Intermediate Hamiltonians for the tanh-regularized Coulomb potential

In the continuum in three dimensions, H = −½∇² + V(r) in atomic units, with V(r) = −tanh(2r)/r. Bound the lowest level E with ℓ = 0 and with ℓ = 1, by splitting off a solvable Coulomb Hamiltonian H₀ and projecting the rest on N functions. Errors, in brackets, are relative to the binding energy.

Bounds are rounded outwards (lower ones down, upper ones up), and the Sturmians' κ and Z in the safe direction. Errors come from the printed numbers.

Write H = H₀ + W with W > 0. By Cauchy–Schwarz, W ≥ Σ|i⟩(B⁻¹)ᵢⱼ⟨j| for any N functions, where Bᵢⱼ = ⟨i|1/W|j⟩. Bazley takes H₀'s lowest eigenstates, so the levels are bounded below by those of an N×N matrix, but capped at the first level of H₀ that is left out. Ritz's upper bound uses ⟨i|W|j⟩ in place of B⁻¹. Integrals and eigenvalues are enclosed in interval arithmetic, and errors are measured from the middle of a validated node count's interval. The tables give that matrix's lowest eigenvalue, the cap, and the resulting bounds.

For ℓ = 0, −0.38990052 < E < −0.38990051, and the next level is between −0.1104 and −0.1103. The base potential −1.05/r leaves W = 1.05/r − tanh(2r)/r. H₀'s levels begin −0.55125, −441/3200 and −49/800, and its first two reduced radial functions are r e^(−21r/20) and (1 − 21r/40)r e^(−21r/40). In the first, ⟨1/W⟩ ≈ 23.87405, whose inverse 0.0418865 replaces ⟨W⟩ ≈ 0.240059. For N = 2, with normalized functions, B ≈ [[23.87405, −11.96388], [−11.96388, 113.8876]] and B⁻¹ ≈ [[0.0442140, 0.00464468], [0.00464468, 0.00926851]].
N | matrix's lowest | cap | lower | Ritz | lower, next level
1 | −0.5094 | −441/3200 | −0.510 (31%) | −0.311 (20%) | −0.138 (25%)
2 | −0.5071 | −49/800 | −0.508 (30%) | −0.335 (14%) | −0.129 (17%)
3 | −0.5065 | −441/12800 | −0.507 (30%) | −0.339 (13%) | −0.128 (16%)
4 | −0.5062 | −0.02205 | −0.507 (30%) | −0.340 (13%) | −0.128 (16%)
6 | −0.5060 | −9/800 | −0.506 (30%) | −0.341 (13%) | −0.128 (16%)

The deeper base −6.2/r, tuned for N = 6, has the levels −19.22, −4.805 and −961/450. In its lowest state, ⟨1/W⟩ ≈ 0.04273455, whose inverse 23.4003 replaces ⟨W⟩ ≈ 36.6046. For N = 2, with normalized functions, B ≈ [[0.04273455, −0.01731401], [−0.01731401, 0.1843283]] and B⁻¹ ≈ [[24.3260, 2.28495], [2.28495, 5.63973]].
N | matrix's lowest | cap | lower | Ritz | lower, next level
1 | 4.180 | −4.805 | −4.81 (1130%) | 17.4 (4560%) | −4.81 (4260%)
2 | −0.1572 | −961/450 | −2.14 (449%) | 0.093 (124%) | −2.14 (1840%)
3 | −0.39740 | −1.20125 | −1.202 (208%) | −0.363 (6.9%) | −1.21 (997%)
4 | −0.4050 | −0.7688 | −0.769 (97%) | −0.3808 (2.3%) | −0.769 (597%)
6 | −0.40505 | −961/2450 | −0.406 (4.1%) | −0.3810 (2.3%) | −0.393 (256%)
The cap sets the lower bound on E at N = 1, 2, 3 and 4.

Bound Coulomb states are not complete, but the Sturmians Sₙ, which are r e^(−κr) times Laguerre polynomials orthonormal in the weight 1/r, are. With a base −Z/r, they make H₀ + ½κ² diagonal, with entries κ(n + 1) − Z for n = 0, 1, …. Projecting W on Sₙ/r then proves E ≥ −½κ² if that diagonal plus B⁻¹ is positive, and no omitted entry is negative. Any Z ≥ 1 keeps W positive, and Z is taken about as large as the omitted entries allow. The Ritz column uses its own κ, at which −½κ² is its result. For N = 1, κ = 0.8896 and Z = 1.77 give the entries −0.8804 and 0.0092, and B⁻¹ ≈ 0.880433 lifts the first to 0.000033. For N = 2, κ = 0.8844 and Z = 2.6 give the entries −1.7156, −0.8312 and 0.0532. Then B ≈ [[0.5802483, −0.04012577], [−0.04012577, 0.5840950]], and the sum [[0.0160264, 0.118958], [0.118958, 0.889022]] has determinant 0.000097.
N | κ | Z | lower | Sturmian Ritz | time
1 | 0.8896 | 1.77 | −0.3957 (1.5%) | −0.370 (5.1%) | 0.1 s
2 | 0.8844 | 2.6 | −0.3911 (0.31%) | −0.3851 (1.2%) | 0.2 s
3 | 0.88331 | 3.5 | −0.39012 (0.056%) | −0.3884 (0.38%) | 0.5 s
4 | 0.883116 | 4.4 | −0.389947 (0.012%) | −0.38946 (0.11%) | 0.6 s
6 | 0.8830686 | 6.1 | −0.3899051 (0.0012%) | −0.389869 (0.0081%) | 1.0 s
From below, one Sturmian beats the best result with six bound states.

For ℓ = 1, −0.12431610 < E < −0.12431609, and the next level is between −0.05533 and −0.05532. With the base −1.05/r, H₀'s levels begin −441/3200, −49/800 and −441/12800, and its first two reduced radial functions are r²e^(−21r/40) and (1 − 7r/40)r²e^(−7r/20). In the first, ⟨1/W⟩ ≈ 95.0409, whose inverse 0.0105218 replaces ⟨W⟩ ≈ 0.0140277. For N = 2, with normalized functions, B ≈ [[95.0409, −33.8164], [−33.8164, 238.031]] and B⁻¹ ≈ [[0.0110820, 0.00157438], [0.00157438, 0.00442480]].
N | matrix's lowest | cap | lower | Ritz | lower, next level
1 | −0.12729 | −49/800 | −0.1273 (2.4%) | −0.12378 (0.43%) | −0.0613 (11%)
2 | −0.12677 | −441/12800 | −0.1268 (2.0%) | −0.12398 (0.27%) | −0.0568 (2.7%)
3 | −0.126603 | −0.02205 | −0.1267 (1.9%) | −0.12403 (0.23%) | −0.0566 (2.3%)
4 | −0.12653 | −49/3200 | −0.1266 (1.8%) | −0.12405 (0.21%) | −0.0565 (2.1%)
6 | −0.12646 | −441/51200 | −0.1265 (1.8%) | −0.12406 (0.21%) | −0.0564 (1.9%)

The deeper base −3.9/r, tuned for N = 6, has the levels −1.90125, −0.845 and −0.4753125. In its lowest state, ⟨1/W⟩ ≈ 0.438177, whose inverse 2.28218 replaces ⟨W⟩ ≈ 2.92591. For N = 2, with normalized functions, B ≈ [[0.4381767, −0.1582047], [−0.1582047, 1.104335]] and B⁻¹ ≈ [[2.40667, 0.344774], [0.344774, 0.954914]].
N | matrix's lowest | cap | lower | Ritz | lower, next level
1 | 0.3809 | −0.845 | −0.845 (580%) | 1.03 (929%) | −0.845 (1430%)
2 | −0.0898 | −0.4753125 | −0.476 (283%) | −0.069 (44%) | −0.476 (760%)
3 | −0.123323 | −0.3042 | −0.305 (145%) | −0.1215 (2.3%) | −0.305 (451%)
4 | −0.124561 | −0.21125 | −0.212 (71%) | −0.12402 (0.24%) | −0.212 (283%)
6 | −0.124566 | −0.118828 | −0.12457 (0.20%) | −0.12403 (0.23%) | −0.1189 (115%)
The cap sets the lower bound on E at N = 1, 2, 3 and 4.

With Sturmians, the entries are κ(n + 2) − Z. For N = 1, κ = 0.49881 and Z = 1.49 give the entries −0.49238 and 0.00643, and B⁻¹ ≈ 0.49238052 lifts the first to 5.2×10⁻⁷. For N = 2, κ = 0.498708 and Z = 1.99 give the entries −0.992584, −0.493876 and 0.004832. Then B ≈ [[1.0074544, −0.0041482369], [−0.0041482369, 1.0034943]], and the sum [[0.00003365, 0.004103], [0.004103, 0.5027]] has determinant 8.1×10⁻⁸.
N | κ | Z | lower | Sturmian Ritz | time
1 | 0.49881 | 1.49 | −0.124406 (0.072%) | −0.124270 (0.037%) | 80 ms
2 | 0.498708 | 1.99 | −0.124355 (0.031%) | −0.124281 (0.028%) | 0.2 s
3 | 0.498676 | 2.4 | −0.124339 (0.018%) | −0.124289 (0.022%) | 0.6 s
4 | 0.498655 | 2.9 | −0.124329 (0.010%) | −0.124295 (0.017%) | 0.7 s
6 | 0.4986385 | 3.9 | −0.1243202 (0.0033%) | −0.124304 (0.0097%) | 1.1 s
From below, one Sturmian beats the best result with six bound states.